Bound states of a waveguide junction with three leads

· · · · · ↑ · · ·
· · · · A B · · ·
· · · · C · · · ·
← D E F G H · · ·
· I · · J K L M N
O P Q · · R · ↓ ·
S · · · · · · · ·

A to S are unit squares. Each arrow continues its row or column to infinity. With hard walls, bound the eigenvalues λₙ of −∇² below the continuum.

Bounds are rounded outwards (lower ones down, upper ones up). Gaps and binding energies come from the printed numbers.

The leads are 1 wide, so the continuum's edge is π² = 9.869604. Hersch's method gives each shared border its own number p, and adds p∫ψ² over that border to the energy on one side and −p∫ψ² on the other, which changes nothing in total. Each piece then separates into intervals with these Robin coefficients at their ends (∞ at walls), and λ₁ is at least the lowest piece's level. The table gives each interval's two coefficients and its ground state, with rounded constants and coordinates measured within the piece, and adds up the exact levels, each rounded down.

piece | x ends: ground state | y ends: ground state | level ≥
A | (∞, 1.6): sin(2.20x) | (−1.4, ∞): sinh(1.14(1−y)) | 4.83 − 1.31 = 3.52
B | (−1.6, ∞): sinh(1.43(1−x)) | (∞, 2.52): sin(2.38y) | −2.04 + 5.68 = 3.64
C | (∞, ∞): sin(πx) | (−2.5, 1.4): cosh(2.51(1−y) + 0.63) | 9.86 − 6.30 = 3.56
D | (2.52, −1.5): sinh(1.46x + 0.66) | (2.5, ∞): sin(2.38(1−y)) | −2.13 + 5.66 = 3.53
E | (1.5, −2.5): cosh(2.51x + 0.69) | (∞, ∞): sin(πy) | −6.30 + 9.86 = 3.56
F | (2.5, −2.5): exp(2.5x) | (∞, ∞): sin(πy) | −6.25 + 9.86 = 3.61
G | (2.5, 0.3): sin(1.31x + 0.48) | (0.3, 2.5): sin(1.31(1−y) + 0.48) | 1.72 + 1.72 = 3.44
H | (−0.3, ∞): sin(1.35(1−x)) | (−0.3, ∞): sin(1.35(1−y)) | 1.82 + 1.82 = 3.64
I | (∞, ∞): sin(πx) | (0.8, −2.5): cosh(2.52y + 0.33) | 9.86 − 6.34 = 3.52
J | (∞, −0.3): sin(1.35x) | (∞, −0.3): sin(1.35y) | 1.82 + 1.82 = 3.64
K | (0.3, 2.5): sin(1.31(1−x) + 0.48) | (2.5, 0.3): sin(1.31y + 0.48) | 1.72 + 1.72 = 3.44
L | (−2.5, 1.5): cosh(2.51(1−x) + 0.69) | (∞, ∞): sin(πy) | −6.30 + 9.86 = 3.56
M | (−1.5, 2.5): sinh(1.46(1−x) + 0.67) | (2.52, ∞): sin(2.38(1−y)) | −2.13 + 5.68 = 3.55
N | (−2.5, ∞): sinh(2.46(1−x)) | (∞, ∞): sin(πy) | −6.08 + 9.86 = 3.78
O | (∞, −1.6): sinh(1.43x) | (2.5, ∞): sin(2.38(1−y)) | −2.04 + 5.66 = 3.62
P | (1.6, 2.5): cos(1.72x − 0.75) | (∞, −0.8): sin(0.759y) | 2.95 + 0.57 = 3.52
Q | (−2.5, ∞): sinh(2.46(1−x)) | (∞, ∞): sin(πy) | −6.08 + 9.86 = 3.78
R | (∞, ∞): sin(πx) | (∞, −2.5): sinh(2.46y) | 9.86 − 6.08 = 3.78
S | (∞, ∞): sin(πx) | (∞, −2.5): sinh(2.46y) | 9.86 − 6.08 = 3.78

The leads at B, D and M, with p = −2.52, have π² − 2.52² ≥ 3.51. So λ₁ ≥ 3.44.

Cutting off a lead 1.5 widths down with a Robin wall of coefficient κ leaves a tail that costs at least its threshold minus κ². So λₙ is at least the smaller of that and the cut region's n-th level, which finite elements bound by Lehmann–Goerisch. The same functions, with tails that decay at the rate κ, give upper bounds. Binding is the edge minus the upper bound.

n | κ | lower | upper | binding/edge | gap/binding
1 | 2.433 | 3.94485 | 3.94489 | 60.0% | 0.00068%
2 | 1.61 | 7.27661 | 7.27673 | 26.3% | 0.0046%
3 | 1.533 | 7.51857 | 7.51870 | 23.8% | 0.0055%
4 | 1.346 | 8.05574 | 8.05590 | 18.4% | 0.0088%
5 | 1.28 | 8.22863 | 8.22879 | 16.6% | 0.0098%
6 | 1.139 | 8.57074 | 8.57095 | 13.2% | 0.016%

Neumann cuts at the arrows' tails leave level 7 at or above 10.51, so exactly six levels lie below the edge. The maps give the trial probabilities in percent (uncertified), with the sign of ψ, or ± where both signs matter.

n = 1, with under 1% in the leads:
 ·  ·  ·  · <1 <1  ·  ·  ·
 ·  ·  ·  ·  1  ·  ·  ·  ·
 · <1 <1  1 29 19  ·  ·  ·
 · <1  ·  · 19 29  1 <1 <1
<1 <1 <1  ·  ·  1  ·  ·  ·
<1  ·  ·  ·  ·  ·  ·  ·  ·

n = 2, with 1% in the leads:
  ·   ·   ·   ·  +1  <1   ·   ·   ·
  ·   ·   ·   ·  +6   ·   ·   ·   ·
  ·  <1  <1  +6 +33  ±2   ·   ·   ·
  ·  <1   ·   ·  ±2 −33  −8  −3  <1
 <1  <1  <1   ·   ·  −5   ·   ·   ·
 <1   ·   ·   ·   ·   ·   ·   ·   ·

n = 3, with 3% in the leads:
  ·   ·   ·   ·  <1  <1   ·   ·   ·
  ·   ·   ·   ·  <1   ·   ·   ·   ·
  · +19  +3  <1  <1  <1   ·   ·   ·
  · +19   ·   ·  <1  <1  <1  <1  <1
+12 +38  +4   ·   ·  <1   ·   ·   ·
 +2   ·   ·   ·   ·   ·   ·   ·   ·

n = 4, with 19% in the leads:
  ·   ·   ·   ·  +1  <1   ·   ·   ·
  ·   ·   ·   ·  +1   ·   ·   ·   ·
  ·  <1  <1  +1  +2  <1   ·   ·   ·
  ·  <1   ·   ·  <1  −2  +8 +58  +8
 <1  <1  <1   ·   ·  <1   ·   ·   ·
 <1   ·   ·   ·   ·   ·   ·   ·   ·

n = 5, with 9% in the leads:
  ·   ·   ·   ·  <1  <1   ·   ·   ·
  ·   ·   ·   ·  <1   ·   ·   ·   ·
  · +42  +8  +1  <1  <1   ·   ·   ·
  ·  ±7   ·   ·  <1  <1  <1  <1  <1
−10 −19  −2   ·   ·  <1   ·   ·   ·
 −2   ·   ·   ·   ·   ·   ·   ·   ·

n = 6, with 14% in the leads:
  ·   ·   ·   · +36 +39   ·   ·   ·
  ·   ·   ·   ·  +8   ·   ·   ·   ·
  ·  <1  <1  <1  −1  <1   ·   ·   ·
  ·  <1   ·   ·  <1  +1  <1  −1  <1
 <1  <1  <1   ·   ·  <1   ·   ·   ·
 <1   ·   ·   ·   ·   ·   ·   ·   ·